Borromean windows of AABC and its parts, in Yukawa wells

Particles move in the three-dimensional continuum at zero total momentum, with H = Σkᵢpᵢ² + gΣxᵢⱼ v(rᵢⱼ), p = −i∇ and v(r) = −exp(−r)/r. Here k = ħ²/2m is 1 for A, 1/4 for B and 1 for C, and x is 1.6 for AA, 1 for AB, 1.6 for AC and 0.8 for BC. Like particles are bosons. For AAB, AAC, ABC and AABC, numbered as written, bound the critical g above which H has negative spectrum. Which can be bound while none of their parts is?

Bounds are rounded outwards (lower ones down, upper ones up), which can only narrow a proved window. The table's ratios come from the printed bounds, and are also rounded outwards.

Counting nodes at zero energy shows that p² + gv first binds at g₀ ∈ [1.6798, 1.6799]. So a pair binds at g₀(kᵢ + kⱼ)/x, which is in [2.099, 2.100] for AA, [2.099, 2.100] for AB, [2.099, 2.100] for AC and [2.624, 2.625] for BC.
If the kinetic energy T is at least Σaᵢⱼpᵢⱼ², with each pᵢⱼ conjugate to rᵢⱼ, then H ≥ 0 for g ≤ g₀ min(a/x). The naive shares (kᵢ + kⱼ)/(number of bodies − 1) drop each pair's overall motion, and Hall and Post's (kᵢ + kⱼ)(mᵢ + mⱼ)/Σm do not. Better still, take a simplex with squared edges Dᵢⱼ, put (Dⱼₗ − Dᵢₗ)/2Dᵢⱼ of each spectator's pₗ into pᵢⱼ, match T whenever pᵢ = −pⱼ and the rest vanish, and tune D until a is nearly proportional to x. Shares and their equations are exact rationals, used unrounded, and decimals of a/x are rounded down. In the other direction, a trial state has negative energy above g = ⟨T⟩/⟨−Σxv⟩.

AAB. For AA and AB, the naive a/x = (5/8, 5/8) gives 1.049, and Hall and Post's (5/12, 25/24) gives only 0.699. Edges D₁₂ = 22 and D₁₃ = 17 give p₁₂ = (p₁ − p₂)/2 and p₁₃ = (p₁ − p₃)/2 − (5/34)p₂. Matching needs
a₁₂ + (242/289) a₁₃ = 2
(1/4) a₁₂ + (325/289) a₁₃ = 5/4
so T = (695/529) p₁₂² + (867/1058) (p₁₃² + p₂₃²). Now a/x ≥ (0.8211, 0.8194), and nothing binds up to 1.376. A Gaussian with ⟨r²⟩ ≈ (4.70, 3.68) has ⟨T⟩ ≤ 1.631 and ⟨Σxv⟩ ≤ −0.7327, so its energy is negative from g = 2.227.

AAC. For AA and AC, the naive a/x = (5/8, 5/8) gives 1.049, and Hall and Post's (5/6, 5/6) gives 1.399. Edges D₁₂ = 1 and D₁₃ = 1 give p₁₂ = (p₁ − p₂)/2 and p₁₃ = (p₁ − p₃)/2. Matching needs
a₁₂ + (1/2) a₁₃ = 2
(1/4) a₁₂ + (5/4) a₁₃ = 2
so T = (4/3) p₁₂² + (4/3) (p₁₃² + p₂₃²). Now a/x ≥ (5/6, 5/6), and nothing binds up to 1.399. A Gaussian with ⟨r²⟩ ≈ (4.05, 4.05) has ⟨T⟩ ≤ 2.224 and ⟨Σxv⟩ ≤ −0.9845, so its energy is negative from g = 2.260.

ABC. For AB, AC and BC, the naive a/x = (5/8, 5/8, 25/32) gives 1.049, and Hall and Post's (25/24, 5/12, 1.302) gives only 0.699. Edges D₁₂ = 34, D₁₃ = 45 and D₂₃ = 38 give p₁₂ = (p₁ − p₂)/2 − (7/68)p₃, p₁₃ = (p₁ − p₃)/2 + (2/45)p₂ and p₂₃ = (p₂ − p₃)/2 + (11/76)p₁. Matching needs
a₁₂ + 0.2075 a₁₃ + 0.1262 a₂₃ ≈ 1.25
0.3635 a₁₂ + a₁₃ + 0.4157 a₂₃ ≈ 2
0.1577 a₁₂ + 0.2964 a₁₃ + a₂₃ ≈ 1.25
so T ≈ 0.8728 p₁₂² + 1.392 p₁₃² + 0.6998 p₂₃². Now a/x ≥ (0.8728, 0.8698, 0.8748), and nothing binds up to 1.461. A Gaussian with ⟨r²⟩ ≈ (3.55, 4.58, 3.91) has ⟨T⟩ ≤ 1.640 and ⟨Σxv⟩ ≤ −0.6928, so its energy is negative from g = 2.368.

AABC. For AA, AB, AC and BC, the naive a/x = (5/12, 5/12, 5/12, 25/48) gives 0.699, and Hall and Post's (5/14, 25/28, 5/14, 1.116) gives only 0.599. Edges D₁₂ = 81, D₁₃ = 63, D₁₄ = 84 and D₃₄ = 68 give p₁₂ = (p₁ − p₂)/2, p₁₃ = (p₁ − p₃)/2 − (1/7)p₂ − (8/63)p₄, p₁₄ = (p₁ − p₄)/2 + (1/56)p₂ + (5/168)p₃ and p₃₄ = (p₃ − p₄)/2 + (21/136)(p₁ + p₂). Matching needs
a₁₂ + (81/98) a₁₃ + 0.4649 a₁₄ ≈ 2
(1/4) a₁₂ + 1.1276 a₁₃ + 0.2213 a₁₄ + 0.1194 a₃₄ ≈ 1.25
(1/4) a₁₂ + 0.3934 a₁₃ + 1.2682 a₁₄ + 0.4283 a₃₄ ≈ 2
0.2783 a₁₃ + 0.5613 a₁₄ + a₃₄ ≈ 1.25
so T ≈ 1.006 p₁₂² + 0.6334 (p₁₃² + p₂₃²) + 1.011 (p₁₄² + p₂₄²) + 0.5061 p₃₄². Now a/x ≥ (0.6289, 0.6334, 0.6320, 0.6325), and nothing binds up to 1.056. A Gaussian with ⟨r²⟩ ≈ (4.38, 3.47, 4.52, 3.71) has ⟨T⟩ ≤ 2.654 and ⟨Σxv⟩ ≤ −1.547, so its energy is negative from g = 1.716.

Sums of correlated Gaussians (their number and time in brackets) give upper bounds. The last column is the critical g relative to the g at which one of the cluster's pairs first binds, so it is at most 1.
cluster | critical g ≥ | ≤, small basis | ≤, large basis | ratio
AAB | 1.376 | 1.703 (8, 0.1 s) | 1.678 (32, 1.1 s) | [0.655, 0.800]
AAC | 1.399 | 1.729 (8, 0.1 s) | 1.701 (32, 0.9 s) | [0.666, 0.811]
ABC | 1.461 | 1.832 (8, 0.1 s) | 1.780 (32, 0.6 s) | [0.695, 0.849]
AABC | 1.056 | 1.418 (10, 0.2 s) | 1.391 (48, 4.2 s) | [0.502, 0.663]
AAB is bound with no bound part for 1.678 < g ≤ 2.099. AAC is bound with no bound part for 1.701 < g ≤ 2.099. ABC is bound with no bound part for 1.780 < g ≤ 2.099. AABC has negative spectrum before any pair does, but AAB is only excluded up to 1.376, so which of them binds first is undecided.